The order of the low levels of FN¹⁴⁺ at R = 0.25 bohr

Two electrons move in the continuum around fixed nuclei: F and N are a distance R apart, where R = 0.25. In atomic units Ĥ = h₁ + h₂ + 1/r₁₂, with h = −∇²/2 − 9/r_F − 7/r_N. Energies omit the nuclear repulsion, 63/0.25 = 252. The point group is C∞v, of whose rotations about the z axis only multiples of 45° are used to sort the states. Levels are numbered 1¹Σ⁺, 2¹Σ⁺, … in each sector. How much of their order can be proved?

Bounds are rounded outwards (lower ones down, upper ones up). Gaps come from the printed numbers.

The states of h below −10.5 are counted by the eigenvalues above 1 of its Birman–Schwinger kernel. Expanding that in 1300 Sturmians, with a bound on the rest, shows that eigenvalue number 15 is at most 0.916, so there are only 14: 6×σ + 3×π + δ. Gaussian orbitals |i⟩ approximate those, and 3×σ + 2×π more allow for correlation. Bounds on their residuals prove h ≥ Σ eᵢ|i⟩⟨i| − 10.5(1 − P), where P projects on all 21. These are the main ones used below, with their radius about the centre of charge, their mean inverse distance from each kind of centre (which shows where they sit) and their e:

orbital | √⟨r²⟩ | ⟨1/r_F⟩ | ⟨1/r_N⟩ | e
1σ | 0.189 | 8.26 | 5.62 | −71.923
2σ | 0.279 | 5.22 | 6.36 | −42.130
1π | 0.402 | 3.15 | 3.00 | −27.514
3σ | 0.553 | 2.70 | 2.31 | −23.296
4σ | 0.74 | 1.97 | 2.16 | −16.252
5σ | 0.65 | 2.00 | 2.02 | −15.078
2π | 0.69 | 1.83 | 1.85 | −14.503
1δ | 0.74 | 1.65 | 1.63 | −13.625
3π | 0.93 | 1.52 | 1.48 | −12.878

Without repulsion a configuration has its bare energy, the sum of its e. A state with an electron outside P is only known to lie above −71.923 − 10.5 = −82.423, a ceiling on every bound from these orbitals. Bazley's projection restores part of the repulsion: by Cauchy–Schwarz, 1/r₁₂ is at least the operator that is (Q r₁₂ Q)⁻¹ on a set Q of configurations and 0 elsewhere, so that replacement lowers every level. Here Q holds all 441 products, and the true Ĥ in the same space gives upper bounds (6.8 s). Each gap is relative to the level's distance below the one-electron ion at −71.918.

level | leading configuration (uncertified) | its bare energy | lower | upper | gap
1¹Σ⁺ | (1σ)² over 99% | −71.923 − 71.923 = −143.846 | −138.843 | −138.391 | 0.68%
1³Σ⁺ | 1σ 2σ over 99% | −71.923 − 42.130 = −114.053 | −110.944 | −110.861 | 0.21%
2¹Σ⁺ | 1σ 2σ over 99% | −71.923 − 42.130 = −114.053 | −109.372 | −108.867 | 1.4%
1³Π | 1σ 1π over 99% | −71.923 − 27.514 = −99.437 | −96.804 | −96.721 | 0.33%
1¹Π | 1σ 1π over 99% | −71.923 − 27.514 = −99.437 | −96.403 | −96.165 | 0.98%
2³Σ⁺ | 1σ 3σ over 99% | −71.923 − 23.296 = −95.219 | −93.143 | −93.103 | 0.19%
3¹Σ⁺ | 1σ 3σ 99% | −71.923 − 23.296 = −95.219 | −92.849 | −92.697 | 0.73%
3³Σ⁺ | 1σ 4σ over 99% | −71.923 − 16.252 = −88.175 | −86.578 | −86.499 | 0.54%
4¹Σ⁺ | 1σ 4σ over 99% | −71.923 − 16.252 = −88.175 | −86.425 | −86.254 | 1.2%
4³Σ⁺ | 1σ 5σ over 99% | −71.923 − 15.078 = −87.001 | −85.245 | −85.103 | 1.1%
5¹Σ⁺ | 1σ 5σ 99% | −71.923 − 15.078 = −87.001 | −85.216 | −85.051 | 1.3%
2³Π | 1σ 2π over 99% | −71.923 − 14.503 = −86.426 | −84.759 | −84.648 | 0.87%
2¹Π | 1σ 2π over 99% | −71.923 − 14.503 = −86.426 | −84.733 | −84.606 | 1.0%
1³Δ | 1σ 1δ over 99% | −71.923 − 13.625 = −85.548 | −84.137 | −83.902 | 2.0%
1¹Δ | 1σ 1δ over 99% | −71.923 − 13.625 = −85.548 | −84.134 | −83.880 | 2.1%
3³Π | 1σ 3π over 99% | −71.923 − 12.878 = −84.801 | −83.447 | −83.379 | 0.59%
3¹Π | 1σ 3π over 99% | −71.923 − 12.878 = −84.801 | −83.351 | −83.226 | 1.1%

The same calculation puts every other level at −82.423 or above, so exactly 5·1 + 4·2 + 4·3 + 4·6 = 49 states lie lower, counting each level's spin and spatial degeneracy. The proved order is 1¹Σ⁺ < 1³Σ⁺ < 2¹Σ⁺ < 1³Π < 1¹Π < 2³Σ⁺ < 3¹Σ⁺ < 3³Σ⁺ < 4¹Σ⁺ < {4³Σ⁺, 5¹Σ⁺} < {2³Π, 2¹Π} < {1³Δ, 1¹Δ} < 3³Π < 3¹Π, with overlapping enclosures in braces.

Separate Temple–Lehmann bounds with correlated Gaussians narrow 1¹Σ⁺ to [−138.4027487, −138.4026769], 1³Σ⁺ to [−110.866098, −110.865746], 2¹Σ⁺ to [−108.8921, −108.8906] and 1³Π to [−96.73231, −96.72740].

Where one configuration makes up at least half of both a triplet and a singlet of the same symmetry, the best of these enclosures test Hund's rule. The means are those of the pure configuration in each spin:

configuration | levels | ⟨r₁₂⟩ | ⟨1/r₁₂⟩ | singlet − triplet | lower level
1σ 2σ | 1³Σ⁺, 2¹Σ⁺ | 0.361, 0.262 | 3.21, 5.30 | [1.973646, 1.975498] | triplet
1σ 1π | 1³Π, 1¹Π | 0.430, 0.388 | 2.75, 3.37 | [0.32440, 0.56731] | triplet
1σ 3σ | 2³Σ⁺, 3¹Σ⁺ | 0.545, 0.534 | 2.14, 2.58 | [0.254, 0.446] | triplet
1σ 4σ | 3³Σ⁺, 4¹Σ⁺ | 0.722, 0.718 | 1.68, 1.91 | [0.074, 0.324] | triplet
1σ 5σ | 4³Σ⁺, 5¹Σ⁺ | 0.631, 0.629 | 1.90, 2.00 | [−0.113, 0.194] | undecided
1σ 2π | 2³Π, 2¹Π | 0.665, 0.664 | 1.79, 1.84 | [−0.085, 0.153] | undecided
1σ 1δ | 1³Δ, 1¹Δ | 0.714, 0.713 | 1.64, 1.66 | [−0.232, 0.257] | undecided
1σ 3π | 3³Π, 3¹Π | 0.888, 0.882 | 1.42, 1.56 | [0.028, 0.221] | triplet